Pairing of 16 active spin-½ fermions in momentum shells of a periodic square: quasi-spin bounds

The model keeps five levels at ε = 0, 1, 2, 4, 5 (in model units), with room for Ω = 1, 4, 4, 4, 8 time-reversed pairs. All 16 spin-½ fermions are paired (seniority 0). With p_j pairs in level j, and S₊ = Σ S_j₊ creating a pair in any state,
H = 2 p₂ + 4 p₃ + 8 p₄ + 10 p₅ − G S₊S₋, G = 0.1.
Bound the lowest energy E in this sector.

Bounds are rounded outwards (lower ones down, upper ones up), and the terms that go into them to the safe side. Gaps come from the printed numbers, unless stated otherwise.

The levels are quasi-spins 1/2, 2, 2, 2, 4, with S_j₊S_j₋ = p_j(Ω_j − p_j + 1). The Fermi sea p = (1, 4, 3, 0, 0) gives E ≤ 20 − 0.1·(1·1 + 4·1 + 3·2) = 18.9. The total quasi-spin is ≤ 21/2, so its Casimir gives S₊S₋ ≤ 8·14 = 112 and E ≥ 20 − 0.1·112 = 8.8. The state φ that attains 112 fills each level to 8/21, and has energy (8/21)·136 − 11.2 ≤ 40.610.

Cauchy–Schwarz. With weights w = 0.141, 0.281, 0.345, 0.1, 0.133 of sum 1, S₊S₋ ≤ Σ S_j₊S_j₋/w_j, so H ≥ Σ f_j(p_j) with convex f_j:
f₁ = −(0.1/0.141) p(2 − p), increments −0.709
f₂ = 2 p − (0.1/0.281) p(5 − p), increments 0.577, 1.288, 2.000, 2.712
f₃ = 4 p − (0.1/0.345) p(5 − p), increments 2.841, 3.420, 4.000, 4.580
f₄ = 8 p − (0.1/0.1) p(5 − p), increments 4.000, 6.000, 8.000, 10.000
f₅ = 10 p − (0.1/0.133) p(9 − p), increments 3.985, 5.489, 6.992, 8.496, 10.000, 11.504, 13.008, 14.511
The 8 smallest increments end at 3.985 (next: 4.000) and give p = (1, 4, 2, 0, 1), so E ≥ −0.7093 + 6.5765 + 6.2608 + 0 + 3.9849 ≥ 16.112.

Barta. No off-diagonal element of H is positive, so E is at least the least local energy Hψ/ψ of any ψ > 0. With the amplitude Π x_j^p_j on each placement of the 8 pairs, Hψ/ψ = Σ 2ε_j p_j − G[8 + (Σ p_j/x_j)(Σ (Ω_j − p_j) x_j)]. For x = 1, 1, 0.5628, 0.1305, 0.1004, the five lowest of the 195 fillings p and the highest are
(1, 4, 3, 0, 0): 20 − 0.1·(8 + 10.3305·1.888) ≥ 17.249
(0, 0, 0, 4, 4): 72 − 0.1·(8 + 70.492·7.6528) ≥ 17.253
(0, 0, 0, 0, 8): 80 − 0.1·(8 + 79.6813·7.7732) ≥ 17.262
(0, 0, 0, 3, 5): 74 − 0.1·(8 + 72.7894·7.6829) ≥ 17.276
(0, 0, 0, 1, 7): 78 − 0.1·(8 + 77.384·7.7431) ≥ 17.280
(0, 4, 0, 0, 4): 48 − 0.1·(8 + 43.8407·4.1748) ≥ 28.897
So E ≥ 17.249.

Two-level pieces. Write H as a sum of four pieces, each with one step of the spectrum and a share of G, so that E is at least the sum of their minima. With q pairs above level k, a piece is tridiagonal in q, for two quasi-spins that Perron–Frobenius makes maximal.
k | piece | quasi-spins | q | lowest ≥
1 | 2 q − 0.0001 S₊S₋ | 1/2, 10 | 7 to 8 | 13.9900
2 | 2 q − 0.0001 S₊S₋ | 5/2, 8 | 3 to 8 | 5.9952
3 | 4 q − 0.0997 S₊S₋ | 9/2, 6 | 0 to 8 | −2.4481
4 | 2 q − 0.0001 S₊S₋ | 13/2, 4 | 0 to 8 | −0.0049
Piece 1 has diagonal (13.9901, 15.9896) and off-diagonal −0.0001·(√104). Shifted by −13.9900, its pivots are 0.000100, 2.0 > 0.
Piece 2 has diagonal (5.9953, 7.994, 9.9931, 11.9926, 13.9925, 15.9928) and off-diagonal −0.0001·(√260, √480, √594, √560, √360). Shifted by −5.9952, its pivots are 0.000100, 1.97, 4.00, 6.00, 8.00, 10 > 0.
Summing all four, E ≥ 17.532.

Pair vibrations (RPA). Close the lowest three levels, with nine pairs and energy 24. Let b = S_j₋/√Ω_j above and S_j₊/√Ω_j below. Then b†b is at most the number of excitations and [b, b†] ≤ 1, so Bogoliubov's sum of squares for true bosons, if stable, still bounds H from below. The modes solve
1/z + 4/(z − 2) + 4/(z − 4) + 4/(8 − z) + 8/(10 − z) = 1/0.1.
At z = 4.7165 the left side is at most 0.2121 + 1.4725 + 5.5827 + 1.2183 + 1.5142 < 1/0.1, so this chemical potential is stable, and the roots below that are ≤ 0.0848, 2.3884 and 4.7165. Their shifts from the closed levels give the zero-point energy, and the missing pair counts at the chemical potential, so E ≥ 24 − 4.7165 − (0.0848 − 0) − (2.3884 − 2) − (4.7165 − 4) ≥ 18.093.

The projected BCS state (S₁₊ + 0.59 S₂₊ + 0.17 S₃₊ + 0.014 S₄₊ + 0.0097 S₅₊)⁸|0⟩/8! has a squared norm of about 1.69×10⁻⁶, the t⁸ coefficient of (1 + t) (1 + 0.3481 t)⁴ (1 + 0.0289 t)⁴ (1 + 0.000196 t)⁴ (1 + 0.00009409 t)⁸. It has ⟨p⟩ ≈ 0.992, 3.91, 3.01, 0.0443, 0.0427 and, from unrounded values, Σ 2ε_j⟨p_j⟩ ≤ 20.63592 and ⟨S₊S₋⟩ ≥ 21.45758, so E ≤ 20.63592 − 0.1·21.45758 ≤ 18.4902. Barta's least and greatest local energies Hψ/ψ for a converged ψ > 0 (195 components, 20 ms) give 18.4493 ≤ E ≤ 18.4494, with ⟨p⟩ ≈ 0.992, 3.92, 3.00, 0.0476, 0.0440. That upper bound is a gain of 0.4506 on the sea, of which this projected state misses 9.1%.

The column G = 0.1 gives the gap from each lower bound above to 18.4494, as a share of that gain. The other two use their own gains, and retuned, unrounded bounds.
method | G = 0.025 | G = 0.1 | G = 0.4 | time
Casimir | 11897% | 2141% | 150% | <1 ms
Cauchy–Schwarz | 2339% | 519% | 85% | 70 ms
Barta | 575% | 266% | 20% | 50 ms
two-level pieces | 655% | 204% | 16% | 90 ms
bosons | 255% | 79% | 78% | 70 ms